Density-matrix bounds for chlorine dioxide (ClO₂) as the Cl–O1 bond stretches, (7e, 6o)

The model geometry is C2v, with these bond lengths in Å: each Cl–O 1.50. Angle: O1–Cl–O2 118°. From there Cl–O1 is set to r = 1.3, 1.5, 1.8, 2.2, 2.6, 3 and 3.8 Å, the pieces moving rigidly. At each point H is the Coulomb Hamiltonian of 7 electrons in the 6 natural orbitals of a ²A″ CASSCF/cc-pVDZ solution, with 13 inner orbitals (11 a′, 2 a″) kept full. This finite model is defined by its integrals in double precision, and its lower bounds say nothing about the continuum.

Orbitals at 1.5 Å (Cs labels; main atomic weights; outer means beyond the valence shells):
1 (a″): mixed π; O2 2p 49%, O1 2p 27%
2 (a′): on O2; O2 2p 85%
3 (a′): σ(Cl–O2); O2 2p 58%, Cl 3p 23%
4 (a″): π*(Cl–O); O2 2p 49%, Cl 3p 31%
5 (a′): σ*(Cl–O2); Cl 3p 34%, O2 2p 32%
6 (a′): partly outer

E(r) is H's lowest doublet eigenvalue, in millihartree (mEh) from −608.943 hartree. The correlation energy will mean its depth below Φ, the high-spin determinant of these orbitals with most weight in that state. How do the lower bounds hold up along this path, and what do they prove about its shape?

Energy bounds are rounded outwards (lower ones down, upper ones up). The gaps and percentages that follow come from the printed numbers.

⟨H⟩ is linear in the one- and two-electron density matrices (the moments), so its minimum under conditions that every state obeys is a lower bound, here certified in interval arithmetic. The minimizing moments are called the optimum. With annihilators a, occupations n = a†a and their total N, ⟨B†B⟩ ≥ 0 for any linear combination B of monomials aa (D), a†a† (Q) or a†a (G). For aaa (T1) or a†aa (T2), the three-electron terms cancel in ⟨B†B + BB†⟩ ≥ 0. With S_z = S = 1/2, the sum rules are ⟨X(N↑ − 4)⟩ = ⟨X(N↓ − 3)⟩ = ⟨XS₊⟩ = 0 for X = 1 or a†a.

Full CI gives the trial state Ψ (²A″), which is numerically exact, so the gaps below are the lower bounds' own slack.
r | natural occupations | weight of Φ | correlation energy | E ≤
1.3 Å | 1.98 1.97 1.96 1.02 0.04 0.03 | 0.95 | 87.4 | −44.052
1.5 Å | 1.97 1.97 1.96 1.03 0.05 0.03 | 0.95 | 91.7 | −91.806
1.8 Å | 1.98 1.98 1.96 1.02 0.04 0.02 | 0.96 | 78.1 | −63.240
2.2 Å | 1.98 1.98 1.96 1.01 0.04 0.02 | 0.96 | 71.4 | −41.160
2.6 Å | 1.99 1.98 1.96 1.01 0.04 0.02 | 0.97 | 69.6 | −32.678
3 Å | 1.99 1.98 1.96 1.01 0.04 0.02 | 0.97 | 69.1 | −29.203
3.8 Å | 1.99 1.98 1.96 1.01 0.04 0.01 | 0.97 | 69.0 | −27.424

Lower bounds, with each gap as a share of the correlation energy:
r | DQ | DQG | DQG+T1 | DQG+T1+T2
1.3 Å | −402 (410%) | −46.56 (2.9%) | −46.034 (2.3%) | −44.400 (0.40%)
1.5 Å | −479 (422%) | −94.68 (3.1%) | −94.10 (2.5%) | −92.219 (0.45%)
1.8 Å | −395 (425%) | −65.75 (3.2%) | −65.010 (2.3%) | −63.516 (0.35%)
2.2 Å | −332 (407%) | −43.42 (3.2%) | −42.658 (2.1%) | −41.341 (0.25%)
2.6 Å | −309 (397%) | −34.84 (3.1%) | −34.106 (2.1%) | −32.835 (0.23%)
3 Å | −300 (392%) | −31.33 (3.1%) | −30.609 (2.0%) | −29.351 (0.21%)
3.8 Å | −296 (389%) | −29.54 (3.1%) | −28.826 (2.0%) | −27.570 (0.21%)
mean seconds | 0.1 | 0.2 | 0.3 | 2.0

Next is the DQG optimum, uncertified. An eigenvalue is the least value of a condition's mean square over B with coefficients of norm 1 (– if above −10⁻⁵).
r | DQG gap | largest difference from Ψ's occupations | T1 eigenvalue | T2 eigenvalue | gap closed by T1
1.3 Å | 2.508 | 0.0034 | −0.0020 | −0.0026 | 21%
1.5 Å | 2.874 | 0.0039 | −0.0022 | −0.0028 | 20%
1.8 Å | 2.51 | 0.0032 | −0.0023 | −0.0032 | 29%
2.2 Å | 2.26 | 0.0029 | −0.0020 | −0.0029 | 34%
2.6 Å | 2.162 | 0.0029 | −0.0018 | −0.0027 | 34%
3 Å | 2.127 | 0.0029 | −0.0017 | −0.0026 | 34%
3.8 Å | 2.116 | 0.0029 | −0.0017 | −0.0025 | 34%

At 1.5 Å, where the DQG gap is largest in mEh, Ψ has the leading weights |222100⟩ 0.949, |121210⟩ 0.016, |112201⟩ 0.0098 (digits are occupations of that point's natural orbitals, in order). The DQG optimum violates T1, for example on orbitals 2 [on O2], 3 [σ(Cl–O2)], 5 [σ*(Cl–O2)] and 6 [partly outer]. Take B₁ = a₆↓a₃↓a₂↑ and B₂ = a₅↓a₃↓a₃↑ (braces are anticommutators).
rounded mean of | Ψ | DQG
{B₁†, B₁} = n₂↑n₃↓n₆↓ + (1−n₂↑)(1−n₃↓)(1−n₆↓) = 1 − n₂↑ − n₃↓ − n₆↓ + n₂↑n₃↓ + n₂↑n₆↓ + n₃↓n₆↓ | 0.0103 | 0.0100
{B₂†, B₂} = n₃↑n₃↓n₅↓ + (1−n₃↑)(1−n₃↓)(1−n₅↓) | 0.0010 | 0.0003
{B₁†, B₂} = [n₃↓ + (1−n₃↓)]a†₂↑a†₆↓a₅↓a₃↑ = a†₂↑a†₆↓a₅↓a₃↑ | −0.0018 | −0.0031
In the last column the cross term's size exceeds the Cauchy–Schwarz limit √(0.0100×0.0003) = 0.0017. For B = B₁ + 3B₂, ⟨B†B + BB†⟩ = 0.0100 + 9×0.0003 − 6×0.0031 = −0.0059, against 0.0085 in Ψ. Alone, this 2×2 block gains next to nothing.

That optimum also violates T2, for example on orbitals 3 [σ(Cl–O2)], 5 [σ*(Cl–O2)] and 6 [partly outer]. Take B₁ = a†₅↑a₆↓a₃↓ and B₂ = a†₆↑a₅↓a₃↓.
rounded mean of | Ψ | DQG
{B₁†, B₁} = n₃↓(1−n₅↑)n₆↓ + (1−n₃↓)n₅↑(1−n₆↓) = n₅↑ − n₃↓n₅↑ + n₃↓n₆↓ − n₅↑n₆↓ | 0.0176 | 0.0178
{B₂†, B₂} = n₃↓n₅↓(1−n₆↑) + (1−n₃↓)(1−n₅↓)n₆↑ | 0.0010 | −0.0002
{B₁†, B₂} = −[n₃↓ + (1−n₃↓)]a†₆↑a†₆↓a₅↓a₅↑ = −a†₆↑a†₆↓a₅↓a₅↑ | −0.0026 | −0.0037
The last column's −0.0002 for B₂ is already impossible, and the cross term makes it worse. For B = B₁ + 3B₂, ⟨B†B + BB†⟩ = 0.0178 − 9×0.0002 − 6×0.0037 = −0.0062, against 0.0110 in Ψ. Alone, this 2×2 block gains next to nothing.

At 3.8 Å, Ψ has the leading weights |222100⟩ 0.966, |121210⟩ 0.011, |220120⟩ 0.0091. The DQG optimum violates T2, for example on orbitals 1 [π(Cl–O2)], 2 [O2 2p], 4 [π*(Cl–O2)] and 6 [outer O2 p]. Take B₁ = a†₂↑a₆↓a₁↓ and B₂ = a†₆↑a₆↓a₄↓.
rounded mean of | Ψ | DQG
{B₁†, B₁} = n₁↓(1−n₂↑)n₆↓ + (1−n₁↓)n₂↑(1−n₆↓) = n₂↑ − n₁↓n₂↑ + n₁↓n₆↓ − n₂↑n₆↓ | 0.0146 | 0.0149
{B₂†, B₂} = n₄↓(1−n₆↑)n₆↓ + (1−n₄↓)n₆↑(1−n₆↓) | 0.0041 | 0.0025
{B₁†, B₂} = [n₆↓ + (1−n₆↓)]a†₁↓a†₆↑a₄↓a₂↑ = a†₁↓a†₆↑a₄↓a₂↑ | −0.0073 | −0.0074
In the last column the cross term's size exceeds the Cauchy–Schwarz limit √(0.0149×0.0025) = 0.0061. For B = B₁ + 2B₂, ⟨B†B + BB†⟩ = 0.0149 + 4×0.0025 − 4×0.0074 = −0.0047, against 0.0018 in Ψ. Alone, this 2×2 block, the better of two tried, gives E ≥ −29.52, closing 0.9% of the gap.

One point's lower bound and another's upper bound enclose E(3.8 Å) − E(1.5 Å), which the trial energies put at 64.382.
conditions | at least | at most | width over that
DQG | −29.54 − (−91.806) = 62.266 | −27.424 − (−94.68) = 67.256 | 7.8%
DQG+T1 | −28.826 − (−91.806) = 62.98 | −27.424 − (−94.10) = 66.676 | 5.7%
DQG+T1+T2 | −27.570 − (−91.806) = 64.236 | −27.424 − (−92.219) = 64.795 | 0.87%
DQG proves that 1.5 Å is the lowest of these points in this orbital space, whereas DQ cannot rule out 1.3 Å, 1.8 Å, 2.2 Å, 2.6 Å, 3 Å or 3.8 Å.